N-representability conditions along a potential curve: starting from 6 electrons in 5 orbitals of the molecule ClH₂NS (SMILES NSCl)

We compare three geometries.
A. The molecule ClH₂NS (SMILES NSCl). Bond lengths in Å: N–S 1.64; N–H5 1.01.
B. The molecule ClH₂NS, with its N–H5 bond stretched from 1.01 to 1.55 Å. Bond lengths in Å: N–S 1.64.
C. The molecule ClH₂NS, with its N–H5 bond stretched from 1.01 to 2.15 Å. Bond lengths in Å: N–S 1.64.

We keep 6 electrons in 5 atom-centred combinations of RHF/cc-pVDZ orbitals, and freeze the other 36. They are 1 = sp(N→S), 2 = sp(S→N), 3 = sp(N→H5), 4 = s(H5), 5 = sp(N). At C, 3 = p(N→H5).

H = Σ h_pq E_pq + ½ Σ (pq|rs)(E_pq E_rs − δ_qr E_ps), where E_pq = a_p†a_q + b_p†b_q, and a and b annihilate up and down electrons. Our bounds are for this finite model, defined by these rounded integrals, with h_pq = h_qp, (pq|rs) = (qp|rs) = (rs|pq) and all others zero. Repulsion integrals under 10 were replaced by their mean field. All energies are in millihartree. H leaves out the nuclear repulsion and the frozen electrons' energy, which change with the geometry, so only the gaps can be compared between geometries. Each integral is given at A/B/C.
h11 = −3612/−3489/−3377, h22 = −2275/−2240/−2222, h33 = −3640/−3243/−2962, h44 = −2372/−1989/−1672, h55 = −3168/−3072/−3035, h12 = −454/−455/−445, h13 = −153/−105/−33, h14 = −99/−8/19, h15 = −115/−158/−189, h23 = −98/−50/33, h24 = −66/−26/−3, h25 = −48/−70/−87, h34 = −423/−128/−31, h35 = −70/−90/−66, h45 = −50/−30/−14
(11|11) = 893/900/890, (11|22) = 456/457/453, (11|33) = 712/672/643, (11|44) = 387/301/241, (11|55) = 631/629/624, (22|22) = 583/581/583, (22|33) = 347/343/344, (22|44) = 246/214/192, (22|55) = 359/357/353, (33|33) = 953/790/673, (33|44) = 534/384/277, (33|55) = 640/601/580, (44|44) = 783/681/585, (44|55) = 381/298/241, (55|55) = 637/663/689
(12|12) = 20/20/19, (13|13) = 63/60/58, (15|15) = 60/60/56, (25|25) = 12/12/12, (34|34) = 18/10/0, (35|35) = 60/50/51
(11|12) = 27/29/28, (11|13) = 21/0/0, (11|14) = 33/12/0, (11|15) = 28/33/40, (11|34) = −23/−25/−19, (11|35) = −14/−11/0, (11|45) = 10/0/0, (22|12) = 39/37/37, (22|13) = 13/0/0, (22|14) = 15/0/0, (22|15) = 10/13/17, (22|23) = −11/−15/−14, (22|24) = 0/−11/−11, (22|25) = −11/−13/−15, (22|35) = −10/−12/−15, (33|13) = 16/24/0, (33|14) = 11/0/0, (33|15) = 0/0/15, (33|23) = 27/23/16, (33|34) = 0/−12/−13, (33|35) = 19/33/28, (44|13) = 10/15/10, (44|14) = −20/0/0, (44|23) = 16/14/0, (44|34) = 34/0/0, (44|35) = 11/22/20, (44|45) = −16/0/0, (55|13) = 0/−14/−20, (55|14) = 19/0/0, (55|15) = 38/47/47, (55|23) = 14/11/0, (55|25) = 10/14/17, (55|34) = −11/−16/−14, (55|35) = 27/25/14, (55|45) = 12/0/0
(13|35) = 0/0/18, (15|35) = 17/0/0

We want one set of conditions that bounds the energy E of the lowest singlet well at all three geometries. Which are needed where? The variational 2-RDM (two-electron reduced density matrix) lower bound, or bootstrap, is a semidefinite program. Its unknowns are the one- and two-body moments (expectation values), and it minimizes ⟨H⟩ under conditions that the true state meets. The moments that it finds, the minimizer, need not be those of any state. They can be taken real, and averaged over spin rotations. We start with the sum rules ⟨N⟩ = 6, ⟨E_pq N⟩ = 6⟨E_pq⟩ and ⟨S²⟩ = 0, and with ⟨O†O⟩ ≥ 0 for every O that removes two electrons (the P condition), adds two (Q) or moves one (G). At each step we try further conditions, going on to larger ones, up to a limit, if none gains much. We shortlist them by their results, and from that list keep the cheapest that lowers the largest gap at least nine tenths as much as the best.

For orbital 1, say, α1 = a1†a1, β1 = b1†b1, α1′ = 1 − α1, n1 = E11, m1 = 2 − n1, q1 = n1 − 1, S1 is its spin, and z1 and s1 project on zero and single occupation. Numbers are computed in floating point unless they are called proved. Proved bounds are rounded outwards. Unproved energies and gains can be off by 1 in their last digit, as we round them so that they add up. Working uses the printed numbers, an expectation value given without working uses the unrounded moments, and a 0 may be a small number rounded.

The upper bounds come from trial states. Their main configurations are given as the number of electrons in each orbital, with their weights rounded down.
At A, the lowest singlet eigenvector is at −12562.722, with 11112 30.1%, 11202 19.8%, 20112 17.9%, 20202 9.7%, 02112 6.5%, 11022 5.3%.
At B, the lowest singlet eigenvector is at −11434.551, with 11112 36.5%, 20112 21.7%, 11202 13.7%, 02112 7.9%, 20202 6.3%, 11022 4.3%.
At C, the lowest singlet eigenvector is at −10796.379, with 11112 46.0%, 20112 25.6%, 02112 10.3%, 11202 6.6%, 20202 2.9%, 11022 2.3%.

Step 1. P, Q and G leave gaps of 0.981, 1.687 and 2.311.

We look at A. We show a few of the moments, rounded, in units of 10⁻⁴. We mostly pick ones that differ a lot from the trial state's, or that a test below depends on.
moment | meaning | trial state | minimizer
S1·S2 | spin correlation of sp(N→S) and sp(S→N) | −4151 | −4170
S1·S3 | spin correlation of sp(N→S) and sp(N→H5) | 79 | 117
S2·S3 | spin correlation of sp(S→N) and sp(N→H5) | −83 | −119
S2·S4 | spin correlation of sp(S→N) and s(H5) | 75 | 111
S3·S4 | spin correlation of sp(N→H5) and s(H5) | −4095 | −4114
E15² | a pair from sp(N) to sp(N→S) | −187 | −202
E35² | a pair from sp(N) to sp(N→H5) | −78 | −113
Against the trial state, the minimizer changes the terms of H that move no electrons by −1.52. Among the others, it saves most on moving a pair from sp(N) to sp(N→H5) (−0.21), then a pair from sp(N) to sp(N→S) (−0.09), then an electron from sp(S→N) to sp(N→H5) (−0.08).

To find the numbered tests, we scan thousands of simple inequalities at the minimizer, and pick a few that it breaks, favouring short ones with a large estimated gain.

Erdahl's T2 condition is ⟨O†O + OO†⟩ ≥ 0 for any sum O of products of a creator followed by two annihilators. The three-body terms cancel.
(1) This tests the amplitude for moving an electron from sp(N→S) to s(H5) with the T2 operators u = b3†a3a4, v = b2†a1a2 and w = b1†a1a4, writing (u,v) for ⟨u†v + vu†⟩.
(u,u) = ⟨α3β3′α4 + α3′β3α4′⟩ = ⟨½ s3 + ⅔ S3·S4⟩ = ½(5489) + ⅔(−4114) ≈ 1.8
(v,v) = ⟨α1α2β2′ + α1′α2′β2⟩ = ⟨½ s2 + ⅔ S1·S2⟩ = ½(5571) + ⅔(−4170) = 5.5
(w,w) = ⟨α1β1′α4 + α1′β1α4′⟩ = ⟨½ s1 + ⅔ S1·S4⟩ = ½(5570) + ⅔(−123) = 2703
(u,v) = 0
(u,w) = ⟨−a1†b3†b1a3⟩ = ⟨⅔ S1·S3⟩ = ⅔(117) = 78
(v,w) = ⟨−a4†b2†b1a2⟩ = ⟨−⅙ E41 − ⅙ E41q2 − ⅓ E21E42⟩ = −⅙(−199) − ⅙(160) − ⅓(−223) ≈ 81
For O = 20u + 10v − w, (O,O) = 400(1.8) + 100(5.5) + 2703 + 400(0) − 40(78) − 20(81) = −767, which is impossible. The trial state gives 808. Mixing in 767/1575 ≈ 49% of the trial state would repair it, so alone it can close at most that much of the gap.

We look at B.
moment | meaning | trial state | minimizer
S1·S3 | spin correlation of sp(N→S) and sp(N→H5) | 100 | 169
S2·S4 | spin correlation of sp(S→N) and s(H5) | 79 | 146
S3·S4 | spin correlation of sp(N→H5) and s(H5) | −4971 | −4993
E15² | a pair from sp(N) to sp(N→S) | −183 | −236
E35² | a pair from sp(N) to sp(N→H5) | −94 | −140
Against the trial state, the minimizer changes the terms of H that move no electrons by −2.81. Among the others, it saves most on moving a pair from sp(N) to sp(N→S) (−0.31), then a pair from sp(N) to sp(N→H5) (−0.23), then an electron from sp(N) to sp(N→S) (−0.14).

(2) This tests the amplitude for moving an electron from sp(N→S) to s(H5) with the T2 operators u = b3†a3a4, v = b1†a1a4 and w = b3†a1a3.
(u,u) = ⟨α3β3′α4 + α3′β3α4′⟩ = ⟨½ s3 + ⅔ S3·S4⟩ = ½(6682) + ⅔(−4993) ≈ 12.3
(v,v) = ⟨α1β1′α4 + α1′β1α4′⟩ = ⟨½ s1 + ⅔ S1·S4⟩ = ½(5554) + ⅔(−198) = 2645
(w,w) = ⟨α1α3β3′ + α1′α3′β3⟩ = ⟨½ s3 + ⅔ S1·S3⟩ = ½(6682) + ⅔(169) ≈ 3454
(u,v) = ⟨−a1†b3†b1a3⟩ = ⟨⅔ S1·S3⟩ = ⅔(169) ≈ 113
(u,w) = ⟨−a4†a1α3 + a4†a1β3⟩ = ⟨⅙ E41 + ⅙ E41q3 + ⅓ E31E43⟩ = ⅙(−107) + ⅙(−391) + ⅓(845) ≈ 199
(v,w) = ⟨−a4†b3†b1a3⟩ = ⟨−⅙ E41 − ⅙ E41q3 − ⅓ E31E43⟩ = −⅙(−107) − ⅙(−391) − ⅓(845) ≈ −199
For O = 18u − v − w, (O,O) = 324(12.3) + 2645 + 3454 − 36(113) − 36(199) + 2(−199) ≈ −1546, which is impossible. The trial state gives 1931. So alone it can close at most 1546/3477 ≈ 44% of the gap.

We look at C.
moment | meaning | trial state | minimizer
s3 | p(N→H5) singly occupied | 8242 | 8231
S1·S3 | spin correlation of sp(N→S) and p(N→H5) | 170 | 268
S2·S3 | spin correlation of sp(S→N) and p(N→H5) | −200 | −284
S2·S4 | spin correlation of sp(S→N) and s(H5) | 122 | 215
E15² | a pair from sp(N) to sp(N→S) | −168 | −261
Against the trial state, the minimizer changes the terms of H that move no electrons by −2.73. Among the others, it saves most on moving a pair from sp(N) to sp(N→S) (−0.52), then a pair from sp(N) to p(N→H5) (−0.27), then a pair from sp(N) to sp(S→N) (−0.18).

(3) This tests the amplitude for moving two electrons from sp(S→N) and p(N→H5) to s(H5) with the T2 operators u = b3†a3a4, v = b4†a2a3 and w = b2†a2a4.
(u,u) = ⟨α3β3′α4 + α3′β3α4′⟩ = ⟨½ s3 + ⅔ S3·S4⟩ = 11
(v,v) = ⟨α2α3β4′ + α2′α3′β4⟩ = ⟨¼ + ¼ q2q3 − ¼ q2q4 − ¼ q3q4 + ⅓ S2·S3 + ⅓ S2·S4 + ⅓ S3·S4⟩ = 897
(w,w) = ⟨α2β2′α4 + α2′β2α4′⟩ = ⟨½ s2 + ⅔ S2·S4⟩ = 2964
(u,v) = ⟨a4†b4†b3a2⟩ = ⟨½ E42E43⟩ = −100
(u,w) = ⟨−a2†b3†b2a3⟩ = ⟨⅔ S2·S3⟩ = −189
(v,w) = ⟨−a4†b4†b2a3⟩ = ⟨−½ E42E43⟩ = 100
For O = 18u + 2v + w, (O,O) = 324(11) + 4(897) + 2964 + 72(−100) + 36(−189) + 4(100) = −3488, which is impossible. The trial state gives 1758.

T1 is like T2, but for products of three annihilators. Braces limit O to some orbitals. Three sets in braces give the orbitals for each of O's three factors. Doublet or quartet limits O to that spin.
A condition's cost is its number of Lagrange multipliers: one for an equation or inequality, and r(r + 1)/2 for each spin block with r rows, which makes 1000 for P, Q and G. Its gain is the rise in the bound when we add it and solve again.
To search for good orbitals for a type of condition, we estimate the gains of many choices at one geometry, solve with up to three of the most promising, and list the best at that geometry. Other candidates may just take the orbitals of a numbered test. In all we solve with 20 conditions, and list 11.
condition | cost | gain at A | gain at B | gain at C | largest gap
(1) alone | 1 | 0.035 | 0.000 | 0.000 | 2.311
(2) alone | 1 | 0.000 | 0.051 | 0.169 | 2.142
T1 on {1,2} | 3 | 0.000 | 0.000 | 0.000 | 2.311
(1) with any coefficients | 6 | 0.043 | 0.008 | 0.049 | 2.262
(2) with any coefficients | 6 | 0.029 | 0.062 | 0.179 | 2.132
(3) with any coefficients | 6 | 0.026 | 0.035 | 0.155 | 2.156
quartet T2 on {2,3}†{2,4}{3,4} | 21 | 0.050 | 0.079 | 0.195 | 2.116
(3) for every choice of orbitals | 60 | 0.000 | 0.005 | 0.153 | 2.158
T1 on {4}{1,2,3}{2,3,4} | 72 | 0.091 | 0.182 | 0.363 | 1.948
doublet T1 on {4}{1,2,3}{1,2,3,4} | 78 | 0.113 | 0.186 | 0.367 | 1.944
doublet T1 on {1,3}{1,4}{2,4} | 78 | 0.059 | 0.216 | 0.452 | 1.859
We keep doublet T1 on {1,3}{1,4}{2,4}, and the gaps become 0.922, 1.471 and 1.859.

Step 2. The largest gap is at C. The unit is now 10⁻⁵.
moment | meaning | trial state | minimizer
m5 | holes in sp(N) | 238 | 658
z5 | sp(N) empty | 77 | 244
S2·S4 | spin correlation of sp(S→N) and s(H5) | 1218 | 1607
S4·S5 | spin correlation of s(H5) and sp(N) | −13 | −136
E25 | an electron from sp(N) to sp(S→N) | 1950 | 2288

(4) This tests the amplitude for moving two electrons from p(N→H5) and sp(N) to s(H5) with the T2 operators u = b5†a4a5, v = b4†a3a5 and w = b5†a3a4.
(u,u) = ⟨α4α5β5′ + α4′α5′β5⟩ = ⟨½ m5 − z5 + ⅔ S4·S5⟩ = −6, which is already impossible
(v,v) = ⟨α3β4′α5 + α3′β4α5′⟩ = ⟨¼ + ¼ q3 − ¼ q4 − ¼ q3q4 − ¼ q3m5 + ¼ q4m5 + ⅓ S3·S4 + ⅓ S3·S5 + ⅓ S4·S5⟩ = 11606
(w,w) = ⟨α3α4β5′ + α3′α4′β5⟩ = ⟨¼ − ¼ q3 − ¼ q4 + ¼ q3q4 + ¼ q3m5 + ¼ q4m5 + ⅓ S3·S4 + ⅓ S3·S5 + ⅓ S4·S5⟩ = 720
(u,v) = ⟨−a4†b4†b5a3⟩ = ⟨−½ E43E45⟩ = −517
(u,w) = ⟨a3†a5 − a3†a5α4 − a3†a5β5′⟩ = ⟨⅓ E35 − ½ E35m5 − ⅙ E35q4 + ⅙ E45E34⟩ = −13
(v,w) = ⟨−a4†b4†b5a5⟩ = ⟨−½ E45²⟩ = 1071
For O = 19u + v − w, (O,O) = 361(−6) + 11606 + 720 + 38(−517) − 38(−13) − 2(1071) = −11134, which is impossible. The trial state gives 6711.

T2′ extends T2 by letting each of its two squares add its own single annihilators, on any of the same orbitals, to O.
We solve with 18 conditions, and list 7.
condition | cost | gain at A | gain at B | gain at C | largest gap
(4) with any coefficients | 6 | 0.000 | 0.000 | 0.026 | 1.833
T1 on {1,2,5} | 37 | 0.013 | 0.000 | 0.007 | 1.852
T1 on {2,4}{2,4}{1,3,4} | 58 | 0.018 | 0.069 | 0.017 | 1.842
quartet T2 on {1,3}†{1,3,4}{2,3,4} | 78 | 0.192 | 0.233 | 0.204 | 1.655
T2′ on {4,5} | 81 | 0.000 | 0.000 | 0.025 | 1.834
quartet T2 on {1,2,3}†{1,3,4}{2,3,4} | 171 | 0.466 | 0.668 | 0.497 | 1.362
T2′ on {1,2}†{4}{1,3,4} | 181 | 0.082 | 0.071 | 0.070 | 1.789
We keep quartet T2 on {1,2,3}†{1,3,4}{2,3,4}, and the gaps become 0.456, 0.803 and 1.362.

Step 3. The largest gap is at C. The unit is now 10⁻⁴.
moment | meaning | trial state | minimizer
m5 | holes in sp(N) | 24 | 60
q2q3 | excess electrons in sp(S→N) times excess electrons in p(N→H5) | 51 | 94
S4·S5 | spin correlation of s(H5) and sp(N) | −1 | −18
E25 | an electron from sp(N) to sp(S→N) | 195 | 287
E15² | a pair from sp(N) to sp(N→S) | −168 | −221

We can ask that a few orbitals have a positive reduced density matrix, with only the electron numbers and spins that the other orbitals can complete. Its higher moments are new unknowns, shared with any other condition on those orbitals.
We solve with 29 conditions, and list 12. From a long list like this one we also drop some at random, but never the best of all at that geometry.
condition | cost | gain at A | gain at B | gain at C | largest gap
T1 on {1,2,5} | 37 | 0.003 | 0.000 | 0.003 | 1.359
doublet T1 on {1,2}{2,4,5}{2,4,5} | 120 | 0.031 | 0.005 | 0.000 | 1.362
doublet T1 on {1,3,4}{2,3,4}{2,3,4} | 153 | 0.004 | 0.020 | 0.039 | 1.323
T1 on {2}{1,4,5}{1,2,3,5} | 174 | 0.028 | 0.041 | 0.178 | 1.184
T1 on {1,2}{1,3,4}{2,3,4} | 181 | 0.014 | 0.026 | 0.038 | 1.324
T1 on {1,2,3,5} | 220 | 0.032 | 0.070 | 0.215 | 1.147
doublet T1 on {1,5}{1,2,4}{2,3,4,5} | 435 | 0.122 | 0.166 | 0.279 | 1.083
density matrix of {1,2,3,4} | 475 | 0.377 | 0.605 | 0.820 | 0.542
T2′ on {1,2,3,4,5}†{3,4}{3,4} | 480 | 0.003 | 0.010 | 0.026 | 1.336
doublet T1 | 820 | 0.305 | 0.499 | 0.868 | 0.494
all of T1 | 875 | 0.305 | 0.499 | 0.868 | 0.494
T2 on {1,2,3,4}†{3,4}{2,4,5} | 1200 | 0.044 | 0.030 | 0.215 | 1.147
We keep the density matrix of {1,2,3,4}, and the gaps become 0.079, 0.198 and 0.542.

Step 4. The largest gap is at C.
moment | meaning | trial state | minimizer
m5 | holes in sp(N) | 24 | 47
q3m5 | excess electrons in p(N→H5) times holes in sp(N) | 7 | 29
S4·S5 | spin correlation of s(H5) and sp(N) | −1 | −13
E25 | an electron from sp(N) to sp(S→N) | 195 | 234
E15² | a pair from sp(N) to sp(N→S) | −168 | −200

We solve with 8 conditions, and list 4.
condition | cost | gain at A | gain at B | gain at C | largest gap
T1 on {1,2,3,5} | 220 | 0.000 | 0.013 | 0.096 | 0.446
doublet T1 | 820 | 0.029 | 0.135 | 0.391 | 0.151
all of T1 | 875 | 0.029 | 0.135 | 0.391 | 0.151
T2′ on {1,3,5}†{1,3}{1,2,4} | 1066 | 0.009 | 0.065 | 0.203 | 0.339
We keep doublet T1, and the gaps become 0.050, 0.063 and 0.151.

The non-parallelity error, the largest gap less the smallest, has gone from 1.330 to 0.101. For comparison, P, Q and G would leave 0.185, 0.406 and 0.616 with all of T1 at a cost of 875, or 0.004, 0.011 and 0.018 with all of T2′ at a cost of 10455.

For the conditions that we kept, the Lagrange multipliers write H as a constant plus terms with nonnegative expectation values (a sum-of-squares certificate, too long to print). Rounding them and the trial states, checking in exact arithmetic and rounding the result outwards proves −12562.772 ≤ E(A) ≤ −12562.721, −11434.614 ≤ E(B) ≤ −11434.550 and −10796.530 ≤ E(C) ≤ −10796.379.
Evaluating the certificate in the trial state shows where the remaining gap at C is, rounded so as to add up: 0.028 in Q, 0.045 in G, 0.026 in the density matrix of {1,2,3,4} and 0.052 in doublet T1. The other conditions have under 0.001 each.